Stacking of close-packed layers, with J₁, J₂, J₃, J₄, J₅ and K

An infinite stack of close-packed layers has each layer in position A, B or C, unlike the one below. Let σᵢ = +1 if the step to layer i is A→B, B→C or C→A, and −1 otherwise. The energy is the sum over i of w = −J₁σᵢ₋₁σᵢ − J₂σᵢ₋₂σᵢ − J₃σᵢ₋₃σᵢ − J₄σᵢ₋₄σᵢ − J₅σᵢ₋₅σᵢ − Kσᵢ₋₅σᵢ₋₃σᵢ₋₂σᵢ. Bound the least energy per layer, E₀, over all sequences, for (J₁, J₂, J₃, J₄, J₅, K) = (−2, −3, −1, −3, −1, −2), (−2, −3, −2, −1, −1, −2) and (2, −2, 1, 1, −2, −2).

Call a layer h if its two neighbours have the same position, and c otherwise. Then σ changes sign exactly at the h layers, so the letters fix every term. A sequence is a walk v → v′ on 16 states, the last four symbols, and w(x) is the cost of appending x. For any function u, u(v′) − u(v) telescopes, so E₀ ≥ min [w + u(v′) − u(v)] over all steps. Any cycle's mean cost is an upper bound, and the best u reaches the minimum mean cycle.

For (−2, −3, −1, −3, −1, −2), no step is cheaper than appending h to cccc, so E₀ ≥ −2 − 3 − 1 − 3 − 1 − 2 = −12. Howard's policy iteration chooses one step p from each state, at first the cheapest. It keeps the best cycle, reroutes the states that miss it, and solves u(v) = w − (cycle mean) + u(v′) along p. The next round takes the steps of least w + u(v′). The table gives each round's p, after rerouting, and its u.

v | w(c) | w(h) | p₁ | u₁
cccc | 12 | −12 | h | −42/5
ccch | −8 | 8 | c | 0
cchc | 2 | −2 | h | 22/5
cchh | 2 | −2 | h | 26/5
chcc | 0 | 0 | c | 6/5
chch | 4 | −4 | h | 14/5
chhc | 6 | −6 | h | 4
chhh | −2 | 2 | c | 18/5
hccc | 6 | −6 | h | −12/5
hcch | −2 | 2 | c | 6
hchc | 0 | 0 | c | 24/5
hchh | 4 | −4 | h | 16/5
hhcc | 6 | −6 | h | 18/5
hhch | −2 | 2 | c | 32/5
hhhc | 8 | −8 | h | 2
hhhh | −4 | 4 | c | 8/5

Round 1: repeating (chhhchccch) = 20H gives E₀ ≤ −18/5. Take u = u₁. Then no excess Δ = w + u(v′) − u(v) + 18/5 is negative:

v | u | Δ(c) | Δ(h)
cccc | −42/5 | 78/5 | 0
ccch | 0 | 0 | 84/5
cchc | 22/5 | 12/5 | 0
cchh | 26/5 | 22/5 | 0
chcc | 6/5 | 0 | 42/5
chch | 14/5 | 48/5 | 0
chhc | 4 | 46/5 | 0
chhh | 18/5 | 0 | 18/5
hccc | −12/5 | 18/5 | 0
hcch | 6 | 0 | 24/5
hchc | 24/5 | 0 | 8/5
hchh | 16/5 | 42/5 | 0
hhcc | 18/5 | 18/5 | 0
hhch | 32/5 | 0 | 12/5
hhhc | 2 | 66/5 | 0
hhhh | 8/5 | 0 | 38/5

Δ vanishes along hhch → hchc → chcc → hccc → ccch → cchc → chch → hchh → chhh → hhhc → hhch, which repeats (ccchchhhch), the polytype 20H with layers ABCABACACABACBABCBCB, so E₀ = (J₂ + 3J₄ + 3K)/5 = −18/5. No other cycle ties. A cheapest fault, …(ccchchhhch) chhhch (ccchchhhch)…, pays 8/5 on hchc → chch. Now vary J₄ alone. As E₀ is concave, certificates at the crossings and limits (not shown) prove the whole table.

a ground state | E₀ | range
(ccch) = 8H | J₄ | J₄ ≤ −9/2
(ccchchhhch) = 20H | (3J₄ − 9)/5 | −9/2 ≤ J₄ ≤ −2
(chchhh) = 6H | (J₄ − 7)/3 | −2 ≤ J₄ ≤ −1/2
(chchhhh) = 14H | (J₄ − 17)/7 | −1/2 ≤ J₄ ≤ 3/8
(cchh) = 12R | −2 − J₄ | J₄ ≥ 3/8

For (−2, −3, −2, −1, −1, −2), no step is cheaper than appending h to cccc, so E₀ ≥ −2 − 3 − 2 − 1 − 1 − 2 = −11.

v | w(c) | w(h) | p₁ | u₁ | p₂ | u₂ | p₃ | u₃
cccc | 11 | −11 | h | −96/7 | h | −96/7 | h | −94/11
ccch | −7 | 7 | c | −36/7 | c | −36/7 | c | 0
cchc | 3 | −3 | h | −4/7 | h | −4/7 | h | 50/11
cchh | 1 | −1 | h | 4/7 | h | 4/7 | h | 62/11
chcc | 3 | −3 | h | 2/7 | c | −16/7 | c | 32/11
chch | 1 | −1 | h | 0 | h | 0 | h | 56/11
chhc | 3 | −3 | h | −12/7 | h | −12/7 | h | 36/11
chhh | 1 | −1 | h | −6/7 | h | −6/7 | h | 46/11
hccc | 5 | −5 | h | −54/7 | h | −54/7 | h | −28/11
hcch | −1 | 1 | c | 6/7 | c | 6/7 | c | 6
hchc | 1 | −1 | h | 10/7 | h | 10/7 | c | 70/11
hchh | 3 | −3 | h | −10/7 | h | −10/7 | h | 40/11
hhcc | 9 | −9 | h | −40/7 | h | −40/7 | h | −6/11
hhch | −5 | 5 | c | −8/7 | c | −8/7 | c | 42/11
hhhc | 5 | −5 | h | −26/7 | h | −26/7 | h | 14/11
hhhh | −1 | 1 | c | −16/7 | c | −16/7 | c | 30/11

Gaps are relative to the full range of the energy per layer, from the minimum to the maximum mean cycle, 148/11.
Round 1: repeating (hhhchch) = 14H gives E₀ ≤ −17/7. The worst step, chcc → hccc, gives E₀ ≥ 3 − 54/7 − 2/7 = −5, a gap of 19%.
Round 2: repeating (hhhchch) = 14H gives E₀ ≤ −17/7. The worst step, hchc → chcc, gives E₀ ≥ 1 − 16/7 − 10/7 = −19/7, a gap of 2.1%.
Round 3: repeating (chhhhchccch) = 33R gives E₀ ≤ −27/11. Take u = u₃. Then no excess Δ = w + u(v′) − u(v) + 27/11 is negative:

v | u | Δ(c) | Δ(h)
cccc | −94/11 | 148/11 | 0
ccch | 0 | 0 | 166/11
cchc | 50/11 | 42/11 | 0
cchh | 62/11 | 12/11 | 0
chcc | 32/11 | 0 | 28/11
chch | 56/11 | 52/11 | 0
chhc | 36/11 | 18/11 | 0
chhh | 46/11 | 6/11 | 0
hccc | −28/11 | 16/11 | 0
hcch | 6 | 0 | 34/11
hchc | 70/11 | 0 | 2/11
hchh | 40/11 | 56/11 | 0
hhcc | −6/11 | 104/11 | 0
hhch | 42/11 | 0 | 80/11
hhhc | 14/11 | 62/11 | 0
hhhh | 30/11 | 0 | 38/11

Δ vanishes along hhch → hchc → chcc → hccc → ccch → cchc → chch → hchh → chhh → hhhh → hhhc → hhch, which repeats (ccchchhhhch), the polytype 33R with layers ABCABACACACBCABCBABABACABCACBCBCB, so E₀ = (J₁ + J₂ + J₃ + 5J₄ − 3J₅ + 9K)/11 = −27/11. No other cycle ties. A cheapest fault, …(ccchchhhhch) chhhhch (ccchchhhhch)…, pays 2/11 on hchc → chch. Now vary J₄ alone.

a ground state | E₀ | range
(ccch) = 8H | (2J₄ − 1)/2 | J₄ ≤ −13/4
(ccchchhhch) = 20H | (3J₄ − 9)/5 | −13/4 ≤ J₄ ≤ −11/8
(ccchchhhhch) = 33R | (5J₄ − 22)/11 | −11/8 ≤ J₄ ≤ −11/12
(chchhhh) = 14H | (J₄ − 16)/7 | −11/12 ≤ J₄ ≤ 1/4
(cchh) = 12R | −2 − J₄ | J₄ ≥ 1/4

For (2, −2, 1, 1, −2, −2), no step is cheaper than appending c to hhch, so E₀ ≥ −2 − 2 + 1 − 1 − 2 − 2 = −8.

v | w(c) | w(h) | p₁ | u₁ | p₂ | u₂
cccc | 2 | −2 | h | 2 | h | 0
ccch | −6 | 6 | c | 1 | c | −6/5
cchc | 2 | −2 | h | 4 | c | 8/5
cchh | −6 | 6 | c | 0 | c | −14/5
chcc | −4 | 4 | c | −2 | c | −18/5
chch | 0 | 0 | h | 3 | h | 2/5
chhc | 0 | 0 | c | 3 | h | 0
chhh | −4 | 4 | c | 2 | c | −4/5
hccc | −6 | 6 | c | −1 | c | −14/5
hcch | 2 | −2 | h | 1 | h | −8/5
hchc | 2 | −2 | h | 4 | c | 8/5
hchh | −6 | 6 | c | 0 | c | −14/5
hhcc | 4 | −4 | h | 0 | h | −12/5
hhch | −8 | 8 | c | −1 | c | −16/5
hhhc | 0 | 0 | c | 3 | h | 0
hhhh | −4 | 4 | c | 2 | c | −4/5

Gaps are relative to the full range, 36/5.
Round 1: repeating (cchh) = 12R gives E₀ ≤ −3. A worst step, cchc → chcc, gives E₀ ≥ 2 − 2 − 4 = −4, a gap of 14%.
Round 2: repeating (hcccc) = 10H gives E₀ ≤ −16/5. Take u = u₂. Then no excess Δ = w + u(v′) − u(v) + 16/5 is negative:

v | u | Δ(c) | Δ(h)
cccc | 0 | 26/5 | 0
ccch | −6/5 | 0 | 38/5
cchc | 8/5 | 0 | 0
cchh | −14/5 | 0 | 56/5
chcc | −18/5 | 0 | 46/5
chch | 2/5 | 22/5 | 0
chhc | 0 | 4/5 | 0
chhh | −4/5 | 0 | 36/5
hccc | −14/5 | 0 | 54/5
hcch | −8/5 | 42/5 | 0
hchc | 8/5 | 0 | 0
hchh | −14/5 | 0 | 56/5
hhcc | −12/5 | 34/5 | 0
hhch | −16/5 | 0 | 58/5
hhhc | 0 | 4/5 | 0
hhhh | −4/5 | 0 | 36/5

Δ vanishes along ccch → cchc → chcc → hccc → cccc → ccch, which repeats (cccch), the polytype 10H with layers ABCABCBACB, so E₀ = (J₃ + 3J₄ + 5J₅ + 3K − 3J₁ − J₂)/5 = −16/5. Other cycles, such as (chchh) = 10H and (cccchchhch) = 30R, have no excess either. In all, 12 steps on 10 states lie on such cycles. The largest eigenvalue of their adjacency matrix is the root 1.1487 of x⁵ − 2, whose logarithm, 0.139, is the residual entropy per layer. Now vary K alone.

a ground state | E₀ | range
(cchh) = 12R | K − 1 | K ≤ −5/2
(cccch) = 10H | (3K − 10)/5 | −5/2 ≤ K ≤ −2
(chchh) = 10H | (−18 − K)/5 | −2 ≤ K ≤ 3/4
(ch) = 4H | −3 − K | K ≥ 3/4